Delsarte–Yudin bounds for 106 particles on the sphere S⁵ with the image-screened repulsion 1/r − 1/√(r² + 1)

N = 106 classical particles lie on the unit sphere in ℝ⁶, and r is the chord between two. The energy E sums 1/r − 1/√(r² + 1) over all 5565 pairs, and E₀ is its minimum.

Bounds are rounded outwards (lower ones down, upper ones up). Gaps come from the printed bounds.

Write 1/r − 1/√(r² + 1) as f(t), with t = x·y = 1 − r²/2. The zonal polynomials of S⁵ are P₁ = t, P₂ = (6t² − 1)/5, P₃ = (8t³ − 3t)/5, P₄ = (80t⁴ − 48t² + 3)/35, P₅ = (24t⁵ − 20t³ + 3t)/7, P₆ = (112t⁶ − 120t⁴ + 30t² − 1)/21, … By the addition theorem, each structure factor S_k = 1 + (1/53) Σ_pairs P_k(t) is a sum of squares. For h = Σ c_k P_k,
E = 5618 c₀ − 53 h(1) + Σ_pairs (f − h) + 53 Σ_(k≥1) c_k S_k,
so E₀ ≥ 5618 c₀ − 53 h(1) if h ≤ f and c₁, c₂, … ≥ 0.

Where should h touch f? The uniform moments are ⟨t^j⟩ = 0, 1/6, 0, 1/16, 0, 1/32, 0, … If S₁ to S_m vanished, a particle's 105 partners would have Σ t^j = 106⟨t^j⟩ − 1 = −1, 50/3, −1, 45/8, −1, 37/16, −1, … up to j = m. Rule m, the Gauss or Radau quadrature for these sums, puts w partners at each root t of a polynomial. As f's derivatives are nonnegative, its Hermite interpolant there is an h ≤ f. Each has c_k ≥ 0, and proves E₀ ≥ 53 Σ w f. The last column is the rule's own 1 + Σ w P_(m+1)(t), which no real configuration can make negative. All entries are calculated from the unrounded t and w.
m | polynomial | t (w) | f(t) | lower bound | S_(m+1)
1 | 105t + 1 | −0.010 (105) | 0.1282 | 713 | −20
2 | (t + 1)(312t − 47) | −1 (14.62), 0.151 (90.38) | 0.05279, 0.1585 | 800 | −21
3 | 297t² + 15t − 47 | −0.424 (50.43), 0.373 (54.57) | 0.08279, 0.2271 | 878.0 | −6.7
4 | (t + 1)(376t² − 64t − 47) | −1 (3.55), −0.279 (59.09), 0.449 (42.36) | 0.05279, 0.09514, 0.2627 | 897.7 | −6.4
5 | 632t³ + 120t² − 207t − 15 | −0.642 (19.87), −0.071 (55.18), 0.523 (29.94) | 0.06866, 0.1192, 0.3085 | 910.42 | −1.6
6 | (t + 1)(2560t³ + 72t² − 768t − 9) | −1 (0.89), −0.556 (25.44), −0.012 (51.55), 0.540 (27.12) | 0.05279, 0.07371, 0.1279, 0.3207 | 912.30 | 0.46
At m = 7, 1160t⁴ + 1400t³ − 276t² − 420t − 9 has a root outside (−1, 1). Rule 6 has S₈ = 5.4, S₉ = −0.25, S₁₀ = −0.46, S₁₁ = 0.29, S₁₂ = 2.4.

For an explicit h of degree 5, round the nodes to −0.6, −0.6, −0.1, −0.1, 0.5, 0.5 (doubled where h is tangent). Calculated unrounded and shown to 6 decimals, f's divided differences are
order 0: 0.071067, 0.071067, 0.115183, 0.115183, 0.292893, 0.292893
order 1: 0.058514, 0.088232, 0.131762, 0.296184, 0.646447
order 2: 0.059435, 0.08706, 0.274037, 0.583771
order 3: 0.055249, 0.169979, 0.516223
order 4: 0.1043, 0.314767
order 5: 0.191334
h = 0.071067 + 0.058514(t + 0.6) + 0.059435(t + 0.6)² + 0.055249(t + 0.6)²(t + 0.1) + 0.1043(t + 0.6)²(t + 0.1)² + 0.191334(t + 0.6)²(t + 0.1)²(t − 0.5)
= 0.129592 + 0.15777t + 0.152597t² + 0.18405t³ + 0.276501t⁴ + 0.191334t⁵
= 0.172306 + 0.262664 P₁ + 0.265415 P₂ + 0.214684 P₃ + 0.120969 P₄ + 0.055806 P₅.
Here f − h = (t + 0.6)²(t + 0.1)²(t − 0.5)² f⁽⁶⁾(ξ)/720 ≥ 0, h(1) = 1.09184 and E₀ ≥ 910.1.

Rule 6 violates S₉ ≥ 0. Linear programs go further, with h ≤ f proved in interval arithmetic.
degree | k > 6 held at S_k ≈ 0 | nearest shells t (w) with w ≥ 0.01, uncertified | lower bound | next S_k ≤ −0.002 (k ≤ 22) | seconds
9 | 9 | −0.553 (25.52), −0.01 (51.41), 0.54 (27.08) | 912.32 | S₁₀ = −0.72 | 0.08
10 | 9, 10 | −0.337 (9.42), 0.007 (48), 0.542 (26.69) | 912.46 | S₁₁ = −0.12 | 0.08
11 | 9, 10, 11 | −0.29 (9.67), 0.012 (46.71), 0.542 (26.62) | 912.48 | S₁₅ = −0.045 | 0.08
15 | 9, 10, 11, 15 | −0.222 (6.28), 0.014 (45.82), 0.542 (26.61) | 912.48 | – | 0.1

The best of 1000 numerical descents has, numerically, 22 kinds of site, with t from −0.998 to 0.660. Its verified energy gives 912.48 ≤ E₀ ≤ 913.74. Random positions average 1003.18, so the correlation energy (the amount that the upper bound saves) is 89.44. Relative to the correlation energy, the gap is 224% at degree 1, 127% at 2, 40% at 3, 18% at 4, 3.7% at 5, 1.6% at 6, 1.6% at 9, 1.4% at 10, 1.4% at 11 and 1.4% at 15.

Of the remaining gap of 1.26, Σ (f − h) supplies 54.6% (all shares are uncertified, and from unrounded values). Here the trial's pairs are assigned to the relaxed optimum's nearest shell in t:
r | partners, relaxed | partners, trial | share of gap
0.957 | 26.6 | 28.42 | 46.6%
1.405 | 45.8 | 40.98 | 3.0%
1.563 | 6.28 | 9.45 | under 0.1%
1.655 | 4.96 | 6.4 | under 0.1%
1.781 | 20.5 | 18.91 | 3.3%
1.998 | 0.81 | 0.85 | 1.7%
The S_k supply 45.4%, with 10.7% from those that the next table leaves out. Forbidding P_k at degree 15 adds the last column to the relative gap. A 0 means zero within the solvers' tolerance.
k | c_k | relaxed S_k | trial S_k | share of gap | loss
1 | 0.269 | 0 | 5.4×10⁻⁷ | under 0.1% | 535%
2 | 0.283 | 0 | 0.00018 | 0.2% | 194%
4 | 0.158 | 0 | 0.010 | 6.7% | 35%
5 | 0.0809 | 0 | 0.0081 | 2.8% | 13%
6 | 0.0246 | 0 | 0.13 | 13.8% | 1.5%
7 | 0 | 0.74 | 1.3 | 0% | 0
8 | 0 | 4.7 | 3.4 | 0% | 0
9 | 0.00358 | 0 | 0.37 | 5.6% | 0.015%
11 | 0.00248 | 0 | 0.54 | 5.6% | 0.013%

No slack term can exceed the gap, so a ground state has every r ≥ 0.3 (by interval bounds on the last f − h; the trial's least is 0.825) and S₁ ≤ 1.26/(53c₁) ≤ 0.089, or |Σx| ≤ 3.1.